Delsarte–Yudin and Cohn–Woo three-point bounds for 21 particles on the sphere S¹¹ with the Gaussian core exp(−3r²)

N = 21 classical particles lie on the unit sphere in ℝ¹², and r is the chord between two. The energy E sums exp(−3r²) over all 210 pairs, and E₀ is its minimum.

Bounds are rounded outwards (lower ones down, upper ones up). The percentages that pairs and triples leave or close come from the printed bounds.

With t = x·y = 1 − r²/2, a pair has f(t) = exp(6t − 6). The zonal polynomials of S¹¹ are P₁ = t, P₂ = (12t² − 1)/11, P₃ = (14t³ − 3t)/11, P₄ = (224t⁴ − 84t² + 3)/143, … By the addition theorem, each structure factor S_k = 1 + (2/21) Σ_pairs P_k(t) is a sum of squares. For h = Σ c_k P_k,
E = 220.5 c₀ − 10.5 h(1) + Σ_pairs (f − h) + 10.5 Σ_(k≥1) c_k S_k,
so E₀ ≥ 220.5 c₀ − 10.5 h(1) if h ≤ f and c₁, c₂, … ≥ 0.

Where should h touch f? The uniform moments are ⟨t^j⟩ = 0, 1/12, 0, … If S₁ to S_m vanished, a particle's 20 partners would have Σ t^j = 21⟨t^j⟩ − 1 = −1, 3/4, −1, … up to j = m. Rule m, the Gauss or Radau quadrature for these sums, puts w partners at each root t of a polynomial. As f's derivatives are nonnegative, its Hermite interpolant there is an h ≤ f. Each has c_k ≥ 0, and proves E₀ ≥ 10.5 Σ w f. The last column is the rule's own 1 + Σ w P_(m+1)(t), which no real configuration can make negative. All entries are calculated from the unrounded t and w.
m | polynomial | t (w) | f(t) | lower bound | S_(m+1)
1 | 20t + 1 | −1/20 (20) | 0.001836 | 0.3856 | −0.76
2 | (t + 1)(76t + 1) | −1 (0.75), −0.013 (19.25) | 6.144×10⁻⁶, 0.002291 | 0.4631 | 0.32
At m = 3, 32t² + 44t + 1 has a root outside (−1, 1). Rule 2 has S₄ = 2.1, S₅ = 0.23, S₆ = 1.6, S₇ = 0.27, S₈ = 1.8, and nothing negative up to k = 14, so by duality those degrees add nothing.

For an explicit h of degree 2, round the nodes to −1, 0, 0 (doubled where h is tangent). Calculated unrounded and shown to 6 decimals, f's divided differences are
order 0: 0.000006, 0.002479, 0.002479
order 1: 0.002473, 0.014873
order 2: 0.0124
h = 0.000006 + 0.002473(t + 1) + 0.0124(t + 1)t
= 0.002479 + 0.014873t + 0.0124t²
= 0.003512 + 0.014873 P₁ + 0.011367 P₂.
Here f − h = (t + 1)t² f⁽³⁾(ξ)/6 ≥ 0, h(1) = 0.02975 and E₀ ≥ 0.462.

Could real particles follow rule 2? Call its shells A, B. The polynomials ℓ_a = Σ ℓ_ak P_k that are 1 on shell a and 0 on the others are −0.0133 − 1.0133 P₁, 1.0133 + 1.0133 P₁. Sums of their products would be uniform averages, so a pair in shell c, at t, would carry 21 Σ ℓ_ak ℓ_bk P_k(t)/n_k − ℓ_a(1)δ_bc − ℓ_b(1)δ_ac triangles with the other sides a and b, where n_k = 1, 12 counts harmonics. The table uses the unrounded t and ℓ.
ab on c | Gram determinant | count
AA on A | −4 | 0.26
AB on A | −1.026 | −0.513
BB on A | −0.001 | 19.767
AA on B | −1.026 | −0.02
AB on B | −0.001 | 0.767
BB on B | 0.999 | 17.487
The count is negative for AB on A and AA on B. The count is positive, although a negative determinant forbids the triangle, for AA on A, BB on A and AB on B.

For three distinct particles x, y, z let u = x·y, v = x·z, p = y·z − uv and q = (1 − u²)(1 − v²). The zonal polynomials of the azimuths about x become Q₀ = 1, Q₁ = p, Q₂ = (11p² − q)/10, Q₃ = (13p³ − 3pq)/10, Q₄ = (65p⁴ − 26p²q + q²)/40, Q₅ = (17p⁵ − 10p³q + pq²)/8, … Averaged over triples, M_k[i, j] = 19⟨u^i v^j Q_k⟩ + ⟨u^(i+j) (1 − u²)^k⟩ is positive semidefinite, by the same addition theorem, and the Gram determinant requires q ≥ p². A semidefinite program adds this up to total degree D, and interval arithmetic verifies its bound.
D | moments | nearest shells t (w) with w > 0.06, uncertified | lower bound | seconds
4 | 10 | −1 (0.7), −0.36 (0.1), −0.01 (19.1) | 0.4664 | 0.2
6 | 22 | −0.97 (0.8), −0.05 (4.3), −2×10⁻⁵ (14.9) | 0.47043 | 0.3
8 | 40 | −1 (0.1), −0.97 (0.7), −0.48 (0.1), −0.01 (19.1) | 0.47374 | 0.5
10 | 66 | −1 (0.4), −0.95 (0.4), −0.06 (2.7), −0.0007 (16.5) | 0.47526 | 2.5
12 | 101 | −1 (0.3), −0.97 (0.5), −0.15 (0.6), −0.01 (16.2), 0.03 (2.4) | 0.47559 | 2.8
14 | 146 | −1 (0.2), −0.98 (0.6), −0.06 (4.9), 0.01 (14.3) | 0.47567 | 4.5

The best of 1000 numerical descents has, numerically, 2 kinds of site (18 + 3). Its pairs lie at t = −0.988 (×9), −0.068 (×3), −0.041 (×54), 0.006 (×144), where f = 6.586×10⁻⁶, 0.001650, 0.001940, 0.002566 (at the unrounded t). Its verified energy gives 0.47567 ≤ E₀ ≤ 0.47933. Pairs alone leave 3.4% of the upper bound. Triples close 20.3% of that at D = 4, 45.2% at D = 6, 65.6% at D = 8, 74.9% at D = 10, 77.0% at D = 12 and 77.4% at D = 14, leaving 0.76%.

At D = 8 the gain over pairs (uncertified) falls to 13% without M₁ and 26% without M₂. It stays above 95% without any one of q ≥ p², M₀, M₃ and M₄. At D = 14, S₁ to S₄ are 0.013, 0.044, 0.30, 2.1 in the relaxed optimum and 0.0028, 0.11, 0.22, 2.2 in the trial. On the trial, the certificate's slack comes from M₂ (88%), M₁ (8%) and smaller terms (4%).